Exact dimer ground states of a spin-(½, ½, 1) chain with one dimer and a lone spin per cell

Each cell n ∈ ℤ has spins aₙ, bₙ and cₙ of lengths ½, ½ and 1 (ħ = 1), in that order. With Tₙ = aₙ + bₙ,

H = D + λV, D = Σₙ 0.5 Tₙ², V = Σₙ [bₙ·Tₙ₊₁ + cₙ·Tₙ₊₁ + cₙ·Tₙ − aₙ₊₁·Tₙ].

Singlets on these dimers have energy 0. Bracket the range −λ₋ ≤ λ ≤ λ₊ in which no state is lower.

Bounds are rounded outwards (lower ones down, upper ones up), but values after ≈ are rounded to the nearest. Percentages come from the printed bounds.

If C is a spin, or a sum of spins, outside a dimer of total spin T, and has length at most ℓ, then −r T²/2 ≤ C·T ≤ ℓ T²/2, with r = 1 for ℓ = ½ and ℓ + 1 otherwise, the triplet being the worst case. H ≥ 0 as long as each dimer's term in D pays for its terms in λV.

For λ > 0, the terms of V, grouped by dimer, obey (bₙ₋₁ + cₙ₋₁ + cₙ)·Tₙ − aₙ₊₁·Tₙ ≥ −(7/2 + 1/2) Tₙ²/2, so λ₊ ≥ 1/4. H is also the sum of the translates of

0.25 T₂² + 0.25 T₃² + λ[b₂·T₃ + 0.5 c₁·T₂ + 0.5 c₂·T₃ + 0.5 c₂·T₂ + 0.5 c₃·T₃ − a₃·T₂],

which on c₁…c₃ first turns negative at |λ| = 0.2759 for total spin 0, 0.2688 for 1, 0.2638 for 2 and 0.4709 for 3 (and no sooner for any other), so λ₊ ≥ 0.263.

Any state with ⟨λV⟩ < 0 wins once |λ| > ⟨D⟩/|⟨V⟩|. Trial states that gained little or nothing are left out. As a product state that repeats every two cells, couple b₁ + a₂ (spin 1) with b₂ to total spin ½, pointing down, so that, for example, ⟨b₁·b₂⟩ = −1/2, ⟨bᶻ₁⟩ = −1/3 and ⟨bᶻ₂⟩ = 1/6; couple c₂ + c₃ (spin 2) with a₃ to total spin 3/2, pointing up, so that, for example, ⟨c₂·a₃⟩ = −3/4, ⟨cᶻ₂⟩ = 9/10 and ⟨aᶻ₃⟩ = −3/10. Per cell this has ⟨D⟩ = 11/20 and ⟨V⟩ = −71/45, so λ₊ ≤ 99/284 ≈ 0.3486. The best state of a finite run, with singlets and unpolarized lone spins elsewhere, gives λ₊ ≤ 1/3 on c₁…c₂ (total spin 1), 0.3181 on a₁…c₂ (1), 0.3068 on c₁…c₃ (1), 0.3056 on a₁…b₃ (1), 0.2995 on a₁…c₃ (1), 0.2959 on c₁…c₄ (2) and 0.2955 on a₁…b₄ (1). Matrix-product states of bond dimension χ give λ₊ ≤ 0.3724/1.2822 ≤ 0.2905 (χ = 8), 0.3171/1.0997 ≤ 0.2884 (χ = 16) and 0.3162/1.0981 ≤ 0.288 (χ = 32). The shares printed above for c₁…c₃ are rounded, so its optimized bound below is higher. Sharing each term among its copies in a cluster, equally or optimally, gives these lower bounds on λ₊:

best cluster tried of each length | equal shares | optimized | short of 0.288 by | time
a₁…b₂ | 0.211 | 0.211 | 27% | 0.03 s
a₁…c₂ | 0.200 | 0.2509 | 13% | 0.04 s
c₁…c₃ | 0.263 | 0.2639 | 8.4% | 0.05 s
b₁…c₃ | 0.254 | 0.271 | 5.9% | 0.09 s
c₁…b₄ | 0.229 | 0.272 | 5.6% | 0.3 s
c₁…c₄ | 0.268 | 0.276 | 4.2% | 3 s
a₁…b₄ | 0.221 | 0.275 | 4.5% | 9 s

So 0.276 ≤ λ₊ ≤ 0.288. The lower bound comes from the row c₁…c₄, and the upper from the state with χ = 32, by separate certificates that are not printed.

For λ < 0, the terms of −V, grouped by dimer, obey aₙ₊₁·Tₙ − (bₙ₋₁ + cₙ₋₁ + cₙ)·Tₙ ≥ −(1 + 5/2) Tₙ²/2, so λ₋ ≥ 2/7. H is also the sum of the translates of

0.125 T₁² + 0.25 T₂² + 0.125 T₃² + λ[0.5 b₁·T₂ + 0.5 b₂·T₃ + 0.5 c₁·T₂ + 0.5 c₂·T₃ + 0.5 c₁·T₁ + 0.5 c₂·T₂ − 0.5 a₂·T₁ − 0.5 a₃·T₂],

which on a₁…b₃ first turns negative at |λ| = 0.4192 for total spin 1, 0.3922 for 2, 0.3492 for 3 and 0.3724 for 4 (and no sooner for any other), so λ₋ ≥ 0.349.

As a product state that repeats every two cells, couple b₂ + a₃ (spin 1) with a₂ to total spin ½, pointing up, so that, for example, ⟨a₂·b₂⟩ = −1/2, ⟨bᶻ₂⟩ = 1/3 and ⟨aᶻ₂⟩ = −1/6; point b₁, c₁, c₂ up. Per cell this has ⟨D⟩ = 7/12 and ⟨V⟩ = 13/9, so λ₋ ≤ 21/52 ≈ 0.4038. Finite runs give λ₋ ≤ 0.3961 on a₁…c₃ (total spin 4) and 0.3854 on c₁…c₄ (5). Matrix-product states give λ₋ ≤ 0.6286/1.6511 ≤ 0.3808 (χ = 4), 0.4647/1.2557 ≤ 0.3701 (χ = 8) and 0.31894/0.86964 ≤ 0.3668 (χ = 16). The shares printed above for a₁…b₃ are rounded, so its optimized bound below is higher. Clusters give these lower bounds on λ₋:

best cluster tried of each length | equal shares | optimized | short of 0.3668 by | time
a₁…b₂ | 0.333 | 0.333 | 9.2% | 0.03 s
a₁…c₂ | 0.284 | 0.333 | 9.2% | 0.04 s
a₁…a₃ | 0.244 | 0.337 | 8.1% | 0.05 s
a₁…b₃ | 0.278 | 0.3499 | 4.6% | 0.09 s
a₁…c₃ | 0.299 | 0.3499 | 4.6% | 0.4 s
a₁…a₄ | 0.276 | 0.350 | 4.6% | 2 s
a₁…b₄ | 0.289 | 0.356 | 2.9% | 7 s

So 0.356 ≤ λ₋ ≤ 0.3668. The lower bound comes from the row a₁…b₄, and the upper from the state with χ = 16, by separate certificates that are not printed.